Overlapping pair projectors on a graph of six sites and eight bonds

Each site has d states, and Pᵢⱼ projects two sites on the pair state (i,j) = Σₖ|kk⟩/√d. Enclose the lowest eigenvalue E₀ of
  (a) H = −3P₁₂ − 2P₂₃ − 2P₂₄ − 3P₂₅ − 2P₃₄ − 2P₃₅ − 2P₄₅ − 3P₅₆, with d = 3
  (b) H = −P₁₂ − P₂₃ − P₂₄ − 3P₂₅ − 3P₃₄ − P₃₅ − P₄₅ − P₅₆, with d = 5
  (c) H = −4P₁₂ − 3P₂₃ − 3P₂₄ − P₂₅ − P₃₄ − 3P₃₅ − 3P₄₅ − 4P₅₆, with d = 3

Bounds, including intermediate ones, are rounded outwards (lower ones down, upper ones up). Percentages come from the rounded numbers as printed.

(a) Giving each term its own lowest eigenvalue, E₀ ≥ −19. Two projectors that share a site obey PP′P = P/d², so their ranges overlap by 1/d. Divide each bond's coupling into weights w for its two ends. Around one site, Σ wP is then at most the top eigenvalue of the Gram matrix with diagonal w and other entries √(ww′)/d. That matrix is diagonal plus rank one, so a number λ, no less than any w, is at least that eigenvalue if Σ w/(dλ − (d − 1)w) ≤ 1. Split −H into the left sides of
  3P₁₂ + (3/2)P₂₃ + (3/2)P₂₄ + (3/2)P₂₅ ≤ 4, as 3/6 + 1.5/9 + 1.5/9 + 1.5/9 = 1
  (1/2)P₂₃ + P₃₄ + (1/2)P₃₅ ≤ 1.21, as 0.5/2.63 + 1/1.63 + 0.5/2.63 ≤ 0.9938
  (1/2)P₂₄ + P₃₄ + (1/2)P₄₅ ≤ 1.21, as 0.5/2.63 + 1/1.63 + 0.5/2.63 ≤ 0.9938
  (3/2)P₂₅ + (3/2)P₃₅ + (3/2)P₄₅ + 3P₅₆ ≤ 4, as 1.5/9 + 1.5/9 + 1.5/9 + 3/6 = 1
So E₀ ≥ −10.42.

For an upper bound, take 3a + b + c with a = (1,2)(3,4)(5,6), b = (1,6)(2,5)(3,4), c = (1,2)(3,5)(4,6). Two such products, drawn together, form loops, and overlap by d^(loops − pairs). Pᵢⱼ multiplies that by 1 if i and j are an odd number of steps apart on a loop, by 1/d if an even number, and by 1/d² if on different loops. So
  ⟨a|H|a⟩ = −(8 + 11/9) = −83/9
  ⟨a|b⟩ = 1/3, ⟨a|H|b⟩ = −(1/3)(11 + 8/9) = −107/27
  ⟨a|c⟩ = 1/3, ⟨a|H|c⟩ = −(1/3)(10 + 2/3 + 7/9) = −103/27
  ⟨b|H|b⟩ = −(5 + 14/9) = −59/9
  ⟨b|c⟩ = 1/9, ⟨b|H|c⟩ = −(1/9)(15 + 4/3) = −49/27
  ⟨c|H|c⟩ = −(5 + 14/9) = −59/9
and ⟨H⟩ = [9·(−83/9) + 6·(−107/27) + 6·(−103/27) − 59/9 + 2·(−49/27) − 59/9]/[9 + 6·(1/3) + 6·(1/3) + 1 + 2·(1/9) + 1] = −3953/411 ≤ −9.6180.

Hence −10.42 ≤ E₀ ≤ −9.6180, a gap of 11% of the trial energy's depth below the spectrum's mean (at −19/9). Numerically (uncertified) E₀ ≈ −10.1557, so the upper bound has 67% of the slack.

(b) Term by term, E₀ ≥ −12. Split −H into the left sides of
  P₁₂ + (1/2)P₂₃ + (1/2)P₂₄ + (3/2)P₂₅ ≤ 1.69, as 1/4.45 + 0.5/6.45 + 0.5/6.45 + 1.5/2.45 ≤ 0.9921
  (1/2)P₂₃ + (3/2)P₃₄ + (1/2)P₃₅ ≤ 1.57, as 0.5/5.85 + 1.5/1.85 + 0.5/5.85 ≤ 0.9818
  (1/2)P₂₄ + (3/2)P₃₄ + (1/2)P₄₅ ≤ 1.57, as 0.5/5.85 + 1.5/1.85 + 0.5/5.85 ≤ 0.9818
  (3/2)P₂₅ + (1/2)P₃₅ + (1/2)P₄₅ + P₅₆ ≤ 1.69, as 1.5/2.45 + 0.5/6.45 + 0.5/6.45 + 1/4.45 ≤ 0.9921
So E₀ ≥ −6.52.

For an upper bound, take 3a + b with a = (1,6)(2,5)(3,4), b = (1,2)(3,4)(5,6). So
  ⟨a|H|a⟩ = −(6 + 6/25) = −156/25
  ⟨a|b⟩ = 1/5, ⟨a|H|b⟩ = −(1/5)(8 + 4/25) = −204/125
  ⟨b|H|b⟩ = −(5 + 7/25) = −132/25
and ⟨H⟩ = [9·(−156/25) + 6·(−204/125) − 132/25]/[9 + 6·(1/5) + 1] = −6.36.

Hence −6.52 ≤ E₀ ≤ −6.36, a gap of 2.7% of the trial energy's depth below the spectrum's mean (at −12/25).

(c) Term by term, E₀ ≥ −22. Split −H into the left sides of
  4P₁₂ + (5/2)P₂₃ + (5/2)P₂₄ + (1/2)P₂₅ ≤ 5.3, as 4/7.9 + 2.5/10.9 + 2.5/10.9 + 0.5/14.9 ≤ 0.9987
  (1/2)P₂₃ + (1/2)P₃₄ + (1/2)P₃₅ ≤ 5/6, as 0.5/1.5 + 0.5/1.5 + 0.5/1.5 = 1
  (1/2)P₂₄ + (1/2)P₃₄ + (1/2)P₄₅ ≤ 5/6, as 0.5/1.5 + 0.5/1.5 + 0.5/1.5 = 1
  (1/2)P₂₅ + (5/2)P₃₅ + (5/2)P₄₅ + 4P₅₆ ≤ 5.3, as 0.5/14.9 + 2.5/10.9 + 2.5/10.9 + 4/7.9 ≤ 0.9987
So E₀ ≥ −184/15 ≥ −12.2667.

For an upper bound, take 2a + b + c with a = (1,2)(3,4)(5,6), b = (1,2)(3,5)(4,6), c = (1,3)(2,4)(5,6). So
  ⟨a|H|a⟩ = −(9 + 13/9) = −94/9
  ⟨a|b⟩ = 1/3, ⟨a|H|b⟩ = −(1/3)(12 + 3/3 + 7/9) = −124/27
  ⟨a|c⟩ = 1/3, ⟨a|H|c⟩ = −(1/3)(12 + 3/3 + 7/9) = −124/27
  ⟨b|H|b⟩ = −(7 + 15/9) = −26/3
  ⟨b|c⟩ = 1/9, ⟨b|H|c⟩ = −(1/9)(16 + 6/3) = −2
  ⟨c|H|c⟩ = −(7 + 15/9) = −26/3
and ⟨H⟩ = [4·(−94/9) + 4·(−124/27) + 4·(−124/27) − 26/3 + 2·(−2) − 26/3]/[4 + 4·(1/3) + 4·(1/3) + 1 + 2·(1/9) + 1] = −337/30 ≤ −11.2333.

Hence −12.2667 ≤ E₀ ≤ −11.2333, a gap of 12% of the trial energy's depth below the spectrum's mean (at −22/9). Numerically E₀ ≈ −11.9641, so the upper bound has 71% of the slack.